Weighted clusters for the SU(3) Heisenberg model on the simplex-decorated diamond lattice, J = (1, 1)

SU(3) spins, each with three colours, sit on the infinite diamond lattice with every site replaced by a fully connected group of sites, one for each of its bonds. Its 3D cell has eight sites (A1 to A8), and A4(1,0,0) is A4 shifted by (1,0,0) cells. Each cell's 16 bonds form two symmetry classes:
class 1, J₁ = 1: A1–A2, A1–A6, A1–A8, A2–A6, A2–A8, A3–A4, A3–A5, A3–A7, A4–A5, A4–A7, A5–A7, A6–A8 (making tetrahedra)
class 2, J₂ = 1: A1–A3, A2–A4(1,0,0), A5–A8(0,0,1), A6–A7(0,1,0) (making dimers)
H = Σ J Pᵢⱼ counts each bond once. Pᵢⱼ swaps two sites' colours. Bound the ground-state energy per site, e.

Bounds are rounded outwards (lower ones down, upper ones up), and a tiny safety margin can shift even round values. Unless stated otherwise, gaps and percentages come from the printed numbers.

Let p₁, p₂ be the means of ⟨P⟩ over each class. Then e = 1.5 p₁ + 0.5 p₂. The contents of Young diagrams with at most three rows show 3p₁ + p₂ ≥ −2 on a four-arm star (A1, A2, A3, A6, A8). Multiplying by 0.5 gives e ≥ −1.0000.

Any state bounds e from above. These repeat a unit along the given cell vectors, perhaps with commuting or disjoint gates on top, so that interval arithmetic can evaluate them on the infinite lattice.
optimized unit | repeated by | e ≤
eight unentangled spins | (1,0,0) (0,1,0) (0,0,1) | 0.1667
two 8-site clusters | (1,0,0) (1,−1,1) (0,1,1) | −0.5 + 10⁻⁶
one 8-site cluster joined by two 3-site and one 2-site gate | (1,0,0) (0,1,0) (0,0,1) | −0.5361

For Anderson's cluster bound, spread one cell's total couplings, 12 for p₁ and 4 for p₂, over the matching terms in a cluster, to make an operator W. Averaged over its symmetry copies, ⟨W⟩ = 8e in the ground state, so e ≥ λ/8 for its lowest eigenvalue λ. The weights can be tuned, and other terms added with weights that cancel over equivalent places, since neither changes that average. These are five of 25 clusters tried with tuned weights, each the best trade-off of bound and simplicity in its size range, except IV, picked as a weaker contrast:
I, A1 with its four neighbours: A1, A3, A2, A6, A8
II, A1 with three of its four neighbours and three further sites: A1, A2, A6, A8, A4(1,0,0), A5(0,0,−1), A7(0,1,0)
III, a class-1 tetrahedron with its four neighbours: A1, A2, A6, A8, A3, A4(1,0,0), A5(0,0,−1), A7(0,1,0)
IV, a class-2 bond with its six neighbours: A1, A3, A2, A4, A5, A6, A7, A8
V, A1 with its four neighbours and six further sites: A1, A3, A2, A6, A8, A4, A5, A7, A4(1,0,0), A5(0,0,−1), A7(0,1,0)

The table has certified lower bounds on e, with the number of free weights in brackets. The gap is from a row's best bound to the best trial state's energy, relative to 1.2028, that state's depth below the infinite-temperature energy 2/3.
cluster | sites | bonds by class | equal weights | tuned weights | added pair terms | added three-site terms | gap | seconds
I | 5 | 6+1 | −1.0001 | −0.7501 (1) | none free | −0.7501 (2) | 18% | 0.2
II | 7 | 6+3 | −0.7269 | −0.6877 (1) | −0.6691 (2) | −0.6655 (6) | 11% | 0.5
III | 8 | 6+4 | −0.6612 | none free | none free | none free | 10% | 0.1
IV | 8 | 12+1 | −1.0001 | −0.7159 (1) | none free | −0.7033 (2) | 14% | 0.5
V | 11 | 12+4 | −0.7491 | −0.6451 (4) | −0.6402 (8) | not run | 8.7% | 9
On V, tuned weights close 49% of the gap from −0.7491 and added pair terms 2.3%. The 7 sites of II beat the 8 of IV by 0.0378.

Number the sites of V from 1 to 11. Each row's terms share its weight evenly.
for | terms | equal weight | mean in a ground state of that W | tuned weight
p₁ | 1–3, 1–4, 1–5 | 3 | −0.149 | 5.09
p₁ | 2–6, 2–7, 2–8 | 3 | 0.333 | 1.38
p₁ | 3–4, 3–5, 4–5 | 3 | −0.149 | 4.75
p₁ | 6–7, 6–8, 7–8 | 3 | −1.000 | 0.78
p₂ | 1–2 | 1 | −0.774 | 1.71
p₂ | 3–9, 4–11, 5–10 | 3 | −0.774 | 2.29
Equal weights let p₁ be −1.000 on 6–7 but 0.333 on the equivalent 2–6. Tuning gives these two terms the weights 0.26 and 0.46, and both means become −0.251 in a mixture of the tuned W's lowest states. For the Young diagrams [5,3,3], [4,4,3], [5,4,2], [6,3,2], [5,5,1], W's lowest levels are −5.1613, −5.1601, −5.1117, −4.9536, −4.3523, and no other sector goes below the least of them. With these rounded weights, interval Cholesky factorization proves W ≥ −5.1614, so e ≥ −0.6452. The table's −0.6451 comes from a separate certificate, with the weights tuned to seven decimals.

That optimum still tells apart operators that the lattice makes equivalent. Added terms equalize the sets (a) and (b) in turn.
set | added terms | mean just before its turn | weight
(a) | P on 2–9, 2–10, 2–11 | 0.321 | 0.26
(a) | P on 9–10, 9–11, 10–11 | 0.078 | −0.26
(b) | P on 1–6, 1–7, 1–8 | 0.296 | −0.13
(b) | P on 1–9, 1–10, 1–11 | 0.377 | 0.05
(b) | P on 2–3, 2–4, 2–5 | 0.368 | 0.12
(b) | P on 3–10, 3–11, 4–9, 4–10, 5–9, 5–11 | 0.347 | −0.04
The six earlier weights are now 5.03, 1.52, 4.69, 0.76, 1.7, 2.3. With this rounding, W ≥ −5.1221, so e ≥ −0.6403, a gain of 0.0049. With unrounded weights, the two steps bring 87% and 13% of the gain. The table's −0.6402 comes from a separate certificate, with the weights tuned to seven decimals.

The best lower bound is the table's entry for V with added pair terms, whose certificate isn't printed. So −0.6402 ≤ e ≤ −0.5361, which is 0.7028 to 0.8069 below the unentangled state's 0.1667. Diagonalizing 8 sites with periods (1,0,0) (0,1,0) (0,0,1) gives an uncertified −0.6124.
uncertified mean | optimum of cluster V | best trial state | difference × coefficient in e
p₁ | −0.2483 | −0.3090 | −0.0911
p₂ | −0.5353 | −0.1454 | 0.1950
The last column adds up to 0.1039, which differs from cluster V's gap of 0.1041 owing to rounding.

Reusing cluster III, without added terms, at other values of J₂ gives these bounds, beside its uncertified means:
J₂ | e ≥ | p₁ | p₂
0.25 | −0.5218 | −0.33 | −0.21
0.5 | −0.5533 | −0.32 | −0.32
0.75 | −0.6005 | −0.29 | −0.43
1.25 | −0.7334 | −0.23 | −0.62
1.5 | −0.8149 | −0.20 | −0.68
2 | −0.9981 | −0.15 | −0.77
Used as a trial state at another J₂, the original ground state has energy e + (0.5 p₂)(J₂ − 1), which can't be below that row's bound. Since e ≤ −0.5361, J₂ = 2 gives p₂ ≥ (−0.9981 + 0.5361)/0.5 ≥ −0.924 and J₂ = 0.25 gives p₂ ≤ (−0.5218 + 0.5361)/(−0.375) ≤ −0.038.